A correlation in the Ising antiferromagnet on a two-dimensional net with coordination 2 and 4

The infinite net has sites A, B and C in each cell (x,y). The bonds are A–B, A–B(0,−1), A–B(0,1), A–C(−1,0), B–C and their translates, where a bare letter means cell 0. Each site has a spin + or −, and δᵢⱼ is 1 for equal spins and 0 otherwise. The Boltzmann weight has a factor (2/5)^δᵢⱼ for each bond. Up to a shift of the energy's zero, that is H = −ΣJσᵢσⱼ with βJ = −0.458. Bound ⟨δᵢⱼ⟩ on sites A and B(0,−1), averaged over the lattice's symmetries, in any periodic Gibbs state.

Bounds are rounded outwards (lower ones down, upper ones up), and the gaps between them come from the printed numbers.

Averaging over lattice symmetries and reversing all spins keeps a state Gibbs. In a Gibbs state any finite set of free sites has Boltzmann probabilities given its boundary (the Dobrushin–Lanford–Ruelle equations), but the boundary's distribution is unknown. So any quantity's average lies between its least and greatest conditional mean, and terms that average to zero by symmetry may be added to it first. The tables give these conditional means, with one boundary state for each distinct row of means, and in each ⟨X⟩ is the wanted average.

Let site 0 = A be free, with the boundary 1 = B, 2 = B(0,−1), 3 = B(0,1), 4 = C(−1,0). Take X = (δ₀₂ + δ₀₃)/2.
boundary | odds +:− | X
++++ | 16:625 | 16/641
+++− | 4:25 | 4/29
++−+ | 4:25 | 1/2
X is least at ++++, so ⟨X⟩ ≥ 16/641. X is greatest at ++−+, so ⟨X⟩ ≤ 1/2.

Let sites 0 = B(0,−1) and 1 = A be free, with the boundary 2 = A(0,−1), 3 = A(0,−2), 4 = C(0,−1), 5 = B, 6 = B(0,1), 7 = C(−1,0). Take X = δ₀₁ and Y = (δ₀₃ + δ₁₆)/2. By symmetry ⟨X⟩ = ⟨Y⟩.
boundary | odds ++:+−:−+:−− | X | Y | X + (2/7)(X − Y) | X − (3/7)(X − Y)
++++++ | 64:2500:2500:15625 | 15689/20689 | 2564/20689 | 0.940 | 592/1217
+++++− | 16:100:625:625 | 0.469 | 0.277 | 0.524 | 0.387
++++−+ | 16:100:625:625 | 0.469 | 0.308 | 0.515 | 0.400
++++−− | 16:16:625:100 | 116/757 | 74/757 | 0.169 | 0.129
+++−+− | 16:16:625:100 | 116/757 | 0.445 | 0.070 | 0.278
+++−−− | 400:64:15625:400 | 0.0485 | 0.0281 | 0.0543 | 0.040
++−++− | 4:25:25:25 | 29/79 | 29/79 | 0.367 | 0.367
++−+−+ | 4:25:25:25 | 29/79 | 1/2 | 0.329 | 0.424
++−+−− | 4:4:25:4 | 8/37 | 8/37 | 0.216 | 0.216
++−−+− | 4:4:25:4 | 8/37 | 1/2 | 0.135 | 0.338
+−++−+ | 4:25:25:25 | 29/79 | 50/79 | 0.291 | 0.481
+−+−+− | 4:4:25:4 | 8/37 | 29/37 | 2/37 | 0.459
X + (2/7)(X − Y) is least at +−+−+−, so ⟨X⟩ ≥ 2/37. X − (3/7)(X − Y) is greatest at ++++++, so ⟨X⟩ ≤ 592/1217.

Let sites 0 = B(0,−1), 1 = C(−1,0) and 2 = A be free, with the boundary 3 = A(0,−1), 4 = A(0,−2), 5 = C(0,−1), 6 = B(−1,0), 7 = B, 8 = B(0,1). Take X = δ₀₂, Y = δ₂₈, V = δ₁₈ and W = δ₄₅. By symmetry ⟨X⟩ = ⟨Y⟩ and ⟨V⟩ = ⟨W⟩.
boundary | X | Y | V | W | X + (4/13)(X − Y) − (1/8)(V − W) | X − (5/11)(X − Y) + (1/27)(V − W)
++++++ | 0.5783 | 0.3390 | 0.3773 | 1 | 0.730 | 0.446
+++++− | 0.224 | 200/841 | 0.776 | 1 | 0.248 | 0.222
++++−+ | 0.224 | 641/841 | 0.224 | 1 | 0.155 | 0.440
++++−− | 0.0648 | 32/673 | 0.8449 | 1 | 0.089 | 0.051
+++−++ | 0.6979 | 0.1961 | 0.7911 | 1 | 0.878 | 0.4621
+++−+− | 0.357 | 0.396 | 0.357 | 1 | 0.425 | 0.351
+++−−+ | 0.3566 | 0.6039 | 0.6434 | 1 | 0.325 | 0.456
+++−−− | 0.104 | 0.095 | 0.466 | 1 | 0.174 | 0.080
++−+++ | 0.409 | 0.252 | 0.409 | 0 | 0.406 | 0.353
++−++− | 0.255 | 0.322 | 0.745 | 0 | 0.141 | 0.313
++−+−+ | 0.2546 | 0.6777 | 0.2546 | 0 | 0.093 | 0.456
++−+−− | 148/905 | 64/905 | 757/905 | 0 | 0.0875 | 0.152
++−−++ | 0.450 | 4/29 | 683/841 | 0 | 0.445 | 0.338
++−−+− | 37/116 | 1/2 | 37/116 | 0 | 0.223 | 0.413
++−−−+ | 37/116 | 1/2 | 79/116 | 0 | 0.178 | 0.426
++−−−− | 158/841 | 4/29 | 0.450 | 0 | 0.147 | 0.182
+−−+++ | 158/841 | 4/29 | 0.450 | 1 | 0.272 | 0.145
+−−++− | 37/116 | 1/2 | 79/116 | 1 | 0.303 | 0.389
+−−+−+ | 37/116 | 1/2 | 37/116 | 1 | 0.348 | 0.376
+−−+−− | 0.450 | 4/29 | 683/841 | 1 | 0.570 | 0.301
+−−−++ | 148/905 | 64/905 | 757/905 | 1 | 0.213 | 0.115
+−−−+− | 0.2546 | 0.6777 | 0.2546 | 1 | 0.218 | 0.419
+−−−−+ | 0.255 | 0.322 | 0.745 | 1 | 0.266 | 0.276
+−−−−− | 0.409 | 0.252 | 0.409 | 1 | 0.531 | 0.316
X + (4/13)(X − Y) − (1/8)(V − W) is least at ++−+−−, so ⟨X⟩ ≥ 0.0875. X − (5/11)(X − Y) + (1/27)(V − W) is greatest at +++−++, so ⟨X⟩ ≤ 0.4621.

Using every such identity gives a linear program for the boundary states' probabilities. Each row below adds one set of free sites, which replaces any that it contains. Gaps are relative to |⟨δᵢⱼ⟩ − 1/2|, the distance from random states, which is 0.273 at the Monte Carlo estimate ⟨δᵢⱼ⟩ ≈ 0.227.
region added | unknowns | ⟨δᵢⱼ⟩ ≥ | ⟨δᵢⱼ⟩ ≤ | gap | time
each single site | 8 | 0.040 | 0.500 | 168% | 0.03 s
C(−1,0), A | 6 | 0.042 | 0.500 | 168% | 0.02 s
B(0,−1), A | 26 | 0.092 | 0.445 | 129% | 0.04 s
A, B | 40 | 0.092 | 0.438 | 127% | 0.05 s
B(0,−1), C(−1,0), A | 46 | 0.102 | 0.436 | 122% | 0.05 s
B(−1,0), C(−1,0), A | 60 | 0.102 | 0.416 | 115% | 0.08 s
B(0,−1), C(0,−1), C(−1,0), A | 48 | 0.107 | 0.415 | 113% | 0.06 s
C(−1,0), A, B, C(−1,1), A(0,1) | 98 | 0.126 | 0.368 | 89% | 0.2 s
C(−1,0), A, B, C, C(−1,1), A(0,1) | 78 | 0.129 | 0.366 | 87% | 0.2 s
C(−1,0), A, C(−1,1), A(0,1), B(0,1), C(−1,2), A(0,2) | 150 | 0.135 | 0.348 | 78% | 0.6 s

In row 9, the range is [0.088, 0.543] from one region and its own symmetries alone, the same with identities between single sites and [0.128, 0.369] with those between pairs. The largest shifts, in total variation, that each neighbour alone can cause in a site's distribution sum to as much as 4×21/58 ≈ 1.45, so Dobrushin's criterion does not apply. With the weight (2/5)^(δᵢⱼ) changed to w^(δᵢⱼ), row 9 gives [0.003, 0.351] at w = 1/6, [0.019, 0.354] at w = 1/4, [0.330, 0.403] at w = 3/5 and [0.416, 0.438] at w = 3/4.